Order of two Bloch levels at Z in a tetragonal lattice with space group P4/mbm

A particle in the infinite continuum has H = −∇² + V, with

V = 1.5 C₁ + 1.5 C₂
C₁ = cos z
C₂ = sin 2x sin y cos z − sin x sin 2y cos z

The coordinates are the phases bᵢ·r of the cell's reciprocal basis, so ∇² = ∂x² + ∂y² + 1.5∂z², with energies in units of ħ²b₁²/2m. Reciprocal vectors G = (h, j, l) have integer entries, and |G|² = h² + j² + 1.5l².

At Bloch vector k = (0, 0, 1/2), sector A is even under (x, y, z) → (−x + π, y + π, z), (−y + π, −x + π, z) and (x, y, −z). Sector B is even under (−x + π, y + π, z) and (y + π, x + π, z), and odd under (x, y, −z). Bound their lowest levels, E_A and E_B, and Δ = E_B − E_A.

Bounds are rounded outwards (lower ones down, upper ones up). Percentages, and bounds on Δ for this V, come from the printed numbers.

Term by term V ≥ −(1.5×1 + 1.5×2) = −4.5, and subdividing the cell proves V ≥ v = −3.81.

Sector A has symmetrized waves of kinetic energy 0.375, 2.375, 3.375, …, of which six are needed.

function | kinetic energy t | mean square
f₁ = cos(z/2) | 0.375 | 1/2
f₂ = cos(3z/2) | 3.375 | 1/2
f₃ = sin 2x sin y cos(z/2) − sin x sin 2y cos(z/2) | 5.375 | 1/4
f₄ = sin 2x sin y cos(3z/2) − sin x sin 2y cos(3z/2) | 8.375 | 1/4
f₅ = cos(5z/2) | 9.375 | 1/2
f₆ = sin 2x sin y cos(5z/2) − sin x sin 2y cos(5z/2) | 14.375 | 1/4

C₁f₁ = (1/2) f₁ + (1/2) f₂
C₂f₁ = (1/2) f₃ + (1/2) f₄
Vf₁ = 0.75 f₁ + 0.75 f₂ + 0.75 f₃ + 0.75 f₄
C₁f₂ = (1/2) f₁ + (1/2) f₅
C₂f₂ = (1/2) f₃ + (1/2) f₆
Vf₂ = 0.75 f₁ + 0.75 f₃ + 0.75 f₅ + 0.75 f₆

So f₁ has energy θ = 0.375 + 0.75 = 1.125, and squared couplings (after normalization) w₂ = 0.75² = 0.5625, w₃ = 0.75²/2 = 0.28125 and w₄ = 0.75²/2 = 0.28125. Orthogonal to f₁ and f₂, H ≥ t + v ≥ 2.375 − 3.81 = −1.435. So E = −1.44 is a lower bound if the Schur complement of H − E on f₁ and f₂ is nonnegative. Each other function lowers that by at most the product of its couplings over t + v − E, which leaves 1/2 × [[a, b], [b, c]], with
a = 2.565 − 0.28125/3.005 − 0.28125/6.005 ≥ 2.424
c = 4.815 − 0.28125/3.005 − 0.5625/7.005 − 0.28125/12.005 ≥ 4.617
|b| = |0.75 − 0.28125/3.005| ≤ 0.657
As a > 0 and ac ≥ b², E_A ≥ −1.44. From above, f₁ + u f₂ has energy (1.125 + 1.5 u + 3.375 u²)/(1 + u²), and u = −0.3 gives E_A ≤ 0.90.

Sector B starts at t = 0.375, 2.375, 3.375, …, of which six are needed.

function | t | mean square
g₁ = sin(z/2) | 0.375 | 1/2
g₂ = sin(3z/2) | 3.375 | 1/2
g₃ = sin 2x sin y sin(z/2) − sin x sin 2y sin(z/2) | 5.375 | 1/4
g₄ = sin 2x sin y sin(3z/2) − sin x sin 2y sin(3z/2) | 8.375 | 1/4
g₅ = sin(5z/2) | 9.375 | 1/2
g₆ = sin 2x sin y sin(5z/2) − sin x sin 2y sin(5z/2) | 14.375 | 1/4

C₁g₁ = −(1/2) g₁ + (1/2) g₂
C₂g₁ = −(1/2) g₃ + (1/2) g₄
Vg₁ = −0.75 g₁ + 0.75 g₂ − 0.75 g₃ + 0.75 g₄
C₁g₂ = (1/2) g₁ + (1/2) g₅
C₂g₂ = (1/2) g₃ + (1/2) g₆
Vg₂ = 0.75 g₁ + 0.75 g₃ + 0.75 g₅ + 0.75 g₆

Here θ = 0.375 − 0.75 = −0.375, and w₂ = 0.75² = 0.5625, w₃ = 0.75²/2 = 0.28125 and w₄ = 0.75²/2 = 0.28125. Keeping g₁ and g₂, with E = −1.44 below 2.375 − 3.81:
a = 1.065 − 0.28125/3.005 − 0.28125/6.005 ≥ 0.924
c = 4.815 − 0.28125/3.005 − 0.5625/7.005 − 0.28125/12.005 ≥ 4.617
|b| = |0.75 + 0.28125/3.005| ≤ 0.844
As a > 0 and ac ≥ b², E_B ≥ −1.44. From above, g₁ + u g₂ has energy (−0.375 + 1.5 u + 3.375 u²)/(1 + u²), and u = −0.19 gives E_B ≤ −0.51.

So far −2.34 ≤ Δ ≤ 0.93, which leaves the order open. Now let P project on a sector's n functions of least kinetic energy, listed above or not. Ritz's upper bound ignores the rest. Schur's lower bound keeps the couplings to them, but lowers V to −3.81 among them. Aronszajn's lowers W = V + 3.81 ≥ 0 to WP(PWP)⁻¹PW, and also bounds the second level, which Temple's inequality needs.

sector | n | Ritz (upper) | Schur | Aronszajn | Temple | (upper − best lower)/splitting | time
A | 1 | 1.13 | −1.44 | −1.44 | no bound | 174% | 4 ms
A | 3 | 0.90 | 0.56 | 0.56 | no bound | 23% | 4 ms
A | 7 | 0.874 | 0.803 | 0.806 | 0.732 | 4.6% | 4 ms
A | 16 | 0.8375 | 0.8330 | 0.8332 | 0.8160 | 0.29% | 5 ms
A | 38 | 0.834275 | 0.834250 | 0.834251 | 0.833994 | 0.0016% | 7 ms
B | 1 | −0.37 | −1.44 | −1.44 | no bound | 72% | 4 ms
B | 3 | −0.51 | −0.75 | −0.73 | −1.16 | 15% | 4 ms
B | 7 | −0.595 | −0.675 | −0.668 | −0.806 | 4.9% | 5 ms
B | 16 | −0.6418 | −0.6452 | −0.6450 | −0.6612 | 0.22% | 5 ms
B | 38 | −0.644440 | −0.644472 | −0.644471 | −0.644811 | 0.0021% | 8 ms

Hence −1.478746 ≤ Δ ≤ −1.478691, and B is lower. Among all the levels at this k (uncertified), E_A is band 6 and E_B is band 1.

First-order perturbation theory gives Δ = −1.5. Second order gives 1.125 − 0.5625/3 − 0.28125/5 − 0.28125/8 ≈ 0.8461 for A, which is provably too high, by about 0.80% of |Δ|. For B it gives −0.375 − 0.5625/3 − 0.28125/5 − 0.28125/8 ≈ −0.6539, which is provably too low, by about 0.64% of |Δ|.

By Hellmann–Feynman, ⟨C⟩ is a level's slope in that term's amplitude. The means in the converged states are uncertified, and the last column is proved.

term | mean in f₁ | in state A | in g₁ | in state B | Δ without the term
C₁ | 1/2 | 0.18 | −1/2 | −0.69 | [−0.000001, 0.000001]
C₂ | 0 | −0.08 | 0 | −0.17 | [−1.42, −1.41]